Local-energy lower bounds in the S sector of charges −2, −1, +2 with masses 1, 4, 3

Particles 1, 2 and 3 have charges −2, −1, +2 and masses 1, 4, 3, and move in continuous space. With ħ = 1,
H = p₁²/2 + p₂²/8 + p₃²/6 − 4/r₁ − 2/r₂ + 2/r₁₂,
where r₁ and r₂ are measured from particle 3 and p₃ = −p₁ − p₂.
The S sector has L = 0 and even parity. Its continuum starts at E∞ = −6, the 1s energy of the pair (1, 3), whose reduced mass is 0.75. Bound the bottom E₁ of its spectrum from below without knowing any higher level, with gaps relative to |E∞|.

Bounds and the final range are rounded outwards (lower ends down, upper ends up). Gaps come from the printed numbers.

Barta's inequality. Take φ = exp(−S), which needn't be normalizable. Writing ψ = φf gives ⟨H⟩ = ∫ |φ|² Σᵢ|∇ᵢf|²/(2mᵢ) + ⟨Hφ/φ⟩, so E₁ is at least the infimum of the local energy Hφ/φ = V + Σᵢ(ΔᵢS − |∇ᵢS|²)/(2mᵢ). The poles of the potential V cancel if S's slope in each distance is exactly that pair's reduced mass times its attraction, here 0.75 × 4, (12/7) × 2 and −0.8 × 2. That gives S₀ = 3r₁ + (24/7)r₂ − 1.6r₁₂ and, with θᵢ the angle at particle i,
Hφ/φ = −386/35 + 4.8 cos θ₁ + (48/35) cos θ₂ − (24/7) cos θ₃.
This is least on a straight line, since a stationary triangle would need all three cosines' coefficients to share a strict sign. With particle 1, 2 or 3 in the middle it is −626/35, −386/35 or −10/7, so E₁ ≥ −626/35. Dropping the repulsion and p₃² gives −16, which is better. From above, 126 Hylleraas terms give E₁ ≤ −6.1255.

Cubic corrections. Take S = S₀ + P/(ℓ² + r₁² + r₂²) with ℓ = 0.7, where the cubic P leaves those slopes unchanged wherever two particles meet. Hφ/φ is concave in P, so the best P solves a convex problem. Its terms were dropped one at a time, always the one least missed on a sample of triangles. The table admits them in the reverse order, and gives the best bound so far:
term added | E₁ ≥ | gap/|E∞|
r₁₂² | −626/35 | 2.0
r₂(r₁² − r₁₂²) | −13.69 | 1.3
r₁³ | −11.81 | 0.95
r₁₂³ | −11.77 | 0.94
r₂³ | −11.53 | 0.90
r₁(r₂² − r₁₂²) | −11.25 | 0.85
[r₁r₂(r₁ + r₂ − r₁₂) + r₁₂(r₁² + r₂²)/2] | −9.9 | 0.63
r₁² | −9.54 | 0.57
r₂² | −9.36 | 0.54
r₁₂(r₁² − r₂²) | −9.36 | 0.54
With all the terms, ℓ = 0.1 gives −10.46, ℓ = 0.3 gives −9.71 and ℓ = 2 gives −11.05.

Certificates. Clearing denominators turns Hφ/φ − E into a polynomial of degree 11, and its Bernstein coefficients are checked to be nonnegative on boxes of size and shape that cover all triangles, however large. With P's coefficients rounded, which can cost a little,
P = 0.57r₁₂² − 1.3r₂(r₁² − r₁₂²) proves E₁ ≥ −13.8;
P = r₁₂² − 0.87r₁³ − 0.65r₂(r₁² − r₁₂²) proves E₁ ≥ −11.83;
P = 0.508r₁² + 0.915r₁₂² − 2.31r₁³ − 1.74r₂³ − 1.23r₁₂³ − 1.7r₁(r₂² − r₁₂²) − 2.05r₂(r₁² − r₁₂²) + 2.28[r₁r₂(r₁ + r₂ − r₁₂) + r₁₂(r₁² + r₂²)/2] proves E₁ ≥ −9.54. On a few triangles, the local energy of S₀ compares as follows with that for the last P, whose three parts use the unrounded slopes:
r₁, r₂, r₁₂ | Hφ/φ for S₀ | S's three slopes | V | terms linear in S | quadratic term | Hφ/φ
0.2, 0.4, 0.4 | −9.5 | 3.06, 2.80, 0.0162 | −20.0 | 23.6 | −9.2 | −5.6
0.2, 1, 0.8 | −17.9 | 3.07, 1.60, 0.790 | −19.5 | 22.6 | −6.9 | −3.8
0.2, 1, 1.2 | −1.4 | 3.24, 1.91, 0.588 | −20.3 | 22.7 | −8.4 | −6.0
0.4, 0.2, 0.2 | −11.0 | 2.27, 3.29, −0.586 | −10.00 | 13.23 | −8.45 | −5.22
0.4, 0.6, 0.8 | −5.7 | 2.65, 2.51, 0.582 | −10.83 | 9.20 | −7.55 | −9.18
0.4, 2, 2 | −9.5 | 3.11, 1.41, 0.752 | −10.0 | 10.5 | −8.0 | −7.5
0.8, 1, 0.2 | −17.9 | 2.37, 2.36, −0.836 | 3.0 | 1.2 | −9.2 | −5.0
1, 0.4, 0.8 | −9.2 | 0.782, 3.43, 0.548 | −6.5 | 6.1 | −4.8 | −5.2

What holds the cubic bound down at ℓ = 0.7. The dual optimum (uncertified) is a distribution over the triangles where Hφ/φ is least. Each row merges nearby triangles and shows the heaviest:
weight | r₁, r₂, r₁₂
51% | 0.478, 0.645, 0.942
18% | 0.220, 0.220, ≈ 0 (flat)
12% | infinitely large, as 1.00 : 1.00 : ≈ 0 (flat)
8% | 0.534, ≈ 0, 0.534 (flat)
8% | infinitely large, as ≈ 0 : 1.00 : 1.00 (flat)
3% | ≈ 0, 0.668, 0.668 (flat)
< 1% | all others

Higher degrees. Take S = S₀ + P/(ℓ² + r₁² + r₂²)ⁿ, with P of degree 2n + 1 and ℓ from a coarse scan:
n | coefficients | ℓ | E₁ ≥ | gap/|E∞| | seconds
1 | 10 | 0.7 | −9.36 | 0.54 | 0.5
2 | 40 | 0.7 | −6.553 | 0.071 | 4
3 | 98 | 0.7 | −6.2008 | 0.013 | 20
So −6.2008 ≤ E₁ ≤ −6.1255. The binding energy lies between 0.1255 and 0.2008.